An exciton in one subband of a thick well in a magnetic field

The attraction v is the mean of 1/√(r² + z²) over a Gaussian separation z with standard deviation w = 0.5. In excitonic units the relative motion in the continuum plane has H = −½∇² + V, with V = −v + 0.0078125r² for equal masses and zero pseudomomentum in a field B = 0.25. Enclose E, the second level with angular momentum m = 2.

Bounds are rounded outwards (lower ones down, upper ones up), and coefficients so as to lower each tangent and raise the parabola. Gaps and percentages come from the printed numbers.

On radial functions, with measure r dr, H = −½(d²/dr² + (1/r)d/dr) + 2/r² + V. Near 0, v ≈ 1.596 ln(1.060/r), and far out v ≈ 1/r − 0.125/r³. Since V ≥ −1/r, the Coulomb level with one node, n = 7/2, gives E ≥ −1²/(2·3.5²) = −2/49. V is convex in 1/r, so it lies above its tangent at r = 4.7, 0.5154 − 2.606/r. Hence E ≥ 0.5154 − 2.606²/(2·3.5²) ≥ 0.2382. V is concave in r², so it lies below the parabola −0.2485 + 0.01011r² that touches at r = 6. Its frequency is ω = √0.02022, so E ≤ −0.2485 + 5ω ≤ 0.4625.

Some values, each from the unrounded v:
r | r·v | V | tangent | parabola
0.2 | 0.554 | −2.77 | −12.5 | −0.248
0.5 | 0.790 | −1.58 | −4.70 | −0.246
1 | 0.913 | −0.905 | −2.09 | −0.238
3 | 0.987 | −0.259 | −0.353 | −0.158
4 | 0.992 | −0.123 | −0.136 | −0.0867
5 | 0.995 | −0.00371 | −0.00580 | 0.00425
8 | 0.998 | 0.375 | 0.190 | 0.399
10 | 0.999 | 0.681 | 0.255 | 0.763
30 | 1.00 | 7.00 | 0.429 | 8.85

Temple's E ≥ ⟨H⟩ − variance/(ρ − ⟨H⟩) needs a floor ρ under all but two levels of m = 2. The tangent at r = 5.5, with n = 9/2, gives 0.7075 − 3.588²/(2·4.5²) ≥ 0.3896, which is below E. Counting nodes in a staircase below V gives ρ = 0.655.

Lehmann's and Ritz's bounds from r² (1 + αr)exp(−αr), with a geometric sequence of α chosen afresh in each row. The moments (uncertified) are Ritz's, and the variance is that of the mixture with the highest Temple bound. Gaps are relative to the last ⟨v⟩.
functions | first α | ratio | ⟨r⟩ | ⟨v⟩ | variance | lower | upper | gap/⟨v⟩ | seconds, given the α
2 | 0.88 | 1.2 | 5.03 | 0.288 | 0.025 | 0.31 | 0.44 | 0.54 | 0.01
3 | 0.88 | 1.3 | 5.60 | 0.238 | 0.010 | 0.372 | 0.415 | 0.18 | 0.01
4 | 1 | 1.2 | 5.54 | 0.237 | 0.0041 | 0.390 | 0.407 | 0.071 | 0.01
6 | 0.6 | 1.2 | 5.40 | 0.239 | 0.0016 | 0.3963 | 0.4002 | 0.016 | 0.02
9 | 0.7 | 1.2 | 5.36 | 0.240 | 2.8e-4 | 0.39862 | 0.39907 | 0.0019 | 0.03
13 | 0.5 | 1.2 | 5.36 | 0.240 | 9.6e-6 | 0.398934 | 0.398967 | 1.4e-4 | 0.03
18 | 0.3 | 1.2 | 5.36 | 0.240 | 3.5e-6 | 0.398952 | 0.398964 | 5.0e-5 | 0.04

So 0.398952 ≤ E ≤ 0.398964. Half of the variance comes from r < 1.8 with two functions, and from r < 7.4 with 18. Relative to ⟨v⟩, the earlier lower bounds fall short of the best upper one by 183% (Coulomb) and 67% (tangent).

Some low levels:
m, level | tangent | parabola | lower | upper
0, 1 | −1.084 | −0.419 | −0.79844 | −0.79842
1, 1 | −0.1749 | −0.0364 | −0.12882 | −0.12881
0, 2 | −0.1749 | 0.1567 | −0.02416 | −0.02401
2, 1 | 0.0666 | 0.1567 | 0.11791 | 0.11792
1, 2 | 0.0666 | 0.3159 | 0.20996 | 0.20998
0, 3 | 0.0666 | 0.4625 | 0.30581 | 0.30607
So 2p lies at least 0.104 below 2s.